Casimir bounds for a Heisenberg magnet on an infinite decorated chain of four sites per cell

Site i has spin sᵢ and spin vector Sᵢ (ħ = 1). H is the sum of h over all shifts of the site numbers by multiples of 4. Enclose the ground-state energy per cell, e₀, for
  (a) h = 2S₁·S₂ + S₁·S₄ + 3S₂·S₃ + S₃·S₆ + 2S₃·S₇ + 3S₃·S₈ + 2S₄·S₅, with spin 5/2 on sites 1 and 3; 1/2 on sites 2 and 4
  (b) h = S₁·S₂ + S₁·S₄ + S₂·S₃ + 3S₃·S₆ + S₃·S₇ + S₃·S₈ + 3S₄·S₅, with spin 1/2 on sites 1 and 3; 5/2 on sites 2 and 4
  (c) h = 3S₁·S₂ + 2S₁·S₄ + S₂·S₃ + S₃·S₆ + S₃·S₇ + S₃·S₈ + S₄·S₅, with spin 1 on sites 1, 2 and 4; 1/2 on site 3

Bounds are rounded outwards (lower ones down, upper ones up). Percentages come from the rounded numbers as printed.

(a) Giving each term its own lowest eigenvalue, e₀ ≥ −77/2. Larger blocks can do better, and the addition of angular momenta solves some of them. Translates of a term count as the same term.

If the spins of two groups of sites add up to p ≥ q, the scalar product of their spin vectors is at least −q(p + 1). Allowing stars (a site with some of its neighbours), write h as the sum of the left sides in
  2S₂·(S₁ + S₃) ≥ −2·(1/2)·6 = −6
  S₇·(S₃ + S₆ + S₁₀ + S₁₁ + S₁₂) ≥ −(5/2)·(15/2) = −75/4
  S₈·(S₃ + S₉) ≥ −(1/2)·6 = −3
  S₈·(S₃ + S₅ + S₉) ≥ −(1/2)·(17/2) = −17/4
The shared terms add up: 2 + 1 = 3 for S₂·S₃; 1·2 = 2 for S₃·S₇; 1 + 1 + 1 = 3 for S₃·S₈; 1 + 1 = 2 for S₄·S₅. So e₀ ≥ −32.

Over all pairs of a group with total spin S, Σ Sᵢ·Sⱼ = [S(S+1) − Σ sᵢ(sᵢ+1)]/2. Allowing fully connected groups, write h as the sum of the left sides in
  (1/2)S₁·S₂ ≥ −(1/2)·(1/2)·(7/2) = −7/8
  (1/2)S₃·S₈ ≥ −7/8
  (3/2)S₂·(S₁ + S₃) ≥ −(3/2)·(1/2)·6 = −9/2
  (1/2)S₇·(S₃ + S₆ + S₁₁ + S₁₂) ≥ −(1/2)·(5/2)·7 = −35/4
  S₈·(S₃ + S₉) ≥ −3
  S₈·(S₃ + S₅ + S₉) ≥ −17/4
  S₃·S₆ + S₃·S₇ + S₆·S₇ ≥ (3/4 − 2·(35/4) − 3/4)/2 = −35/4
Here 1/2 + 3/2 = 2 for S₁·S₂; 1/2 + 1/2 + 1 + 1 = 3 for S₃·S₈; 3/2 + 1/2 + 1 = 3 for S₂·S₃; (1/2)·2 + 1 = 2 for S₃·S₇; 1 + 1 = 2 for S₄·S₅. So e₀ ≥ −31. Allowing bipartite blocks (two groups with every bond between them) gains nothing.

For an upper bound, take the state, repeated every eight sites, with
  S₃ + S₉ (spin 5) and S₂ + S₈ (spin 1) coupled to spin 4 up, with scalar product −6 and ⟨S₂ᶻ⟩ = ⟨S₈ᶻ⟩ = −2/5, ⟨S₃ᶻ⟩ = ⟨S₉ᶻ⟩ = 12/5
  S₅ + S₇ (spin 5) and S₆ coupled to spin 9/2 down, with scalar product −3 and ⟨S₅ᶻ⟩ = ⟨S₇ᶻ⟩ = −27/11, ⟨S₆ᶻ⟩ = 9/22
  S₄ᶻ = 1/2
In a group of sites at its largest spin p, Sᵢ acts as sᵢ/p times the group's spin, and an inner bond gives sᵢsⱼ. The moments follow from a rule: if spins p and q are coupled to total spin S with Sᶻ = S, the first has the mean z component [S(S+1) + p(p+1) − q(q+1)]/(2S + 2). A bond between separate factors of the state gives ⟨Sᵢᶻ⟩⟨Sⱼᶻ⟩. Two cells give e₀ ≤ [2·(12/5)·(−2/5) + (12/5)·(1/2) + 3·(−3/2) + (12/5)·(9/22) + 2·(12/5)·(−27/11) + 3·(−3/2) + 2·(1/2)·(−27/11) + 2·(−3/2) + (−27/11)·(−2/5) + 3·(−3/2) + (−27/11)·(−2/5) + 2·(−27/11)·(12/5) + 3·(−27/11)·(1/2) + 2·(−3/2)]/2 = −6459/275 ≤ −23.4872.

Hence −31 ≤ e₀ ≤ −23.4872, a gap of 32% of the trial energy's depth below the spectrum's mean (at 0).

(b) Term by term, e₀ ≥ −73/4.

Allowing stars, write h as the sum of the left sides in
  2S₅·S₄ ≥ −2·(1/2)·(7/2) = −7/2
  2S₆·S₃ ≥ −7/2
  S₅·(S₄ + S₆ + S₈) ≥ −17/4
  (1/2)S₃·(S₂ + S₆ + S₈) ≥ −(1/2)·(1/2)·(17/2) = −17/8
  (1/2)S₇·(S₃ + S₆ + S₁₀ + S₁₁ + S₁₂) ≥ −(1/2)·(1/2)·(19/2) = −19/8
Here 2 + 1 = 3 for S₄·S₅; 2 + 1/2 + 1/2 = 3 for S₃·S₆; 1/2 + 1/2 = 1 for S₂·S₃, S₃·S₈; (1/2)·2 = 1 for S₃·S₇. So e₀ ≥ −63/4 = −15.75. Allowing fully connected groups gains nothing. Allowing bipartite blocks gains nothing.

For an upper bound, take the state, repeated every four sites, with
  S₄ and S₅ coupled to spin 2 up, with scalar product −7/4 and ⟨S₄ᶻ⟩ = 7/3, ⟨S₅ᶻ⟩ = −1/3
  S₆ and S₃ coupled to spin 2 up, with scalar product −7/4 and ⟨S₃ᶻ⟩ = −1/3, ⟨S₆ᶻ⟩ = 7/3
This gives ⟨h⟩ = (−1/3)·(7/3) + (−1/3)·(7/3) + (7/3)·(−1/3) + 3·(−7/4) + (−1/3)·(−1/3) + (−1/3)·(7/3) + 3·(−7/4) = −27/2 = −13.5.

Hence −15.75 ≤ e₀ ≤ −13.5, a gap of 17% of the trial energy's depth below the spectrum's mean (at 0).

(c) Term by term, e₀ ≥ −63/4.

Allowing stars, write h as the sum of the left sides in
  (1/2)S₁·S₂ ≥ −(1/2)·1·2 = −1
  (1/2)S₃·S₈ ≥ −(1/2)·(1/2)·2 = −1/2
  S₁·(S₂ + S₄) ≥ −1·3 = −3
  S₅·(S₄ + S₆ + S₈) ≥ −1·4 = −4
  (1/2)S₆·(S₃ + S₅ + S₇) ≥ −(1/2)·1·3 = −3/2
  (1/2)S₇·(S₃ + S₆ + S₁₀ + S₁₁ + S₁₂) ≥ −(1/2)·(1/2)·5 = −5/4
Here 1/2 + 1 + 1 + 1/2 = 3 for S₁·S₂; 1/2 + 1/2 = 1 for S₃·S₈, S₃·S₆, S₂·S₃; 1 + 1 = 2 for S₁·S₄; (1/2)·2 = 1 for S₃·S₇. So e₀ ≥ −45/4 = −11.25. Allowing fully connected groups gains nothing. Allowing bipartite blocks gains nothing.

For an upper bound, take the state, repeated every four sites, with
  S₆ + S₈ (spin 2) and S₃ + S₅ (spin 3/2) coupled to spin 1/2 up, with scalar product −9/2 and ⟨S₃ᶻ⟩ = −1/6, ⟨S₅ᶻ⟩ = −1/3, ⟨S₆ᶻ⟩ = ⟨S₈ᶻ⟩ = 1/2
This gives ⟨h⟩ = 3·(−3/2) + 2·(−3/2) + (1/2)·(−1/6) − 3/4 + (−1/6)·(−1/6) − 3/4 + (1/2)·(−1/3) = −83/9 ≤ −9.2222.

Hence −11.25 ≤ e₀ ≤ −9.2222, a gap of 22% of the trial energy's depth below the spectrum's mean (at 0).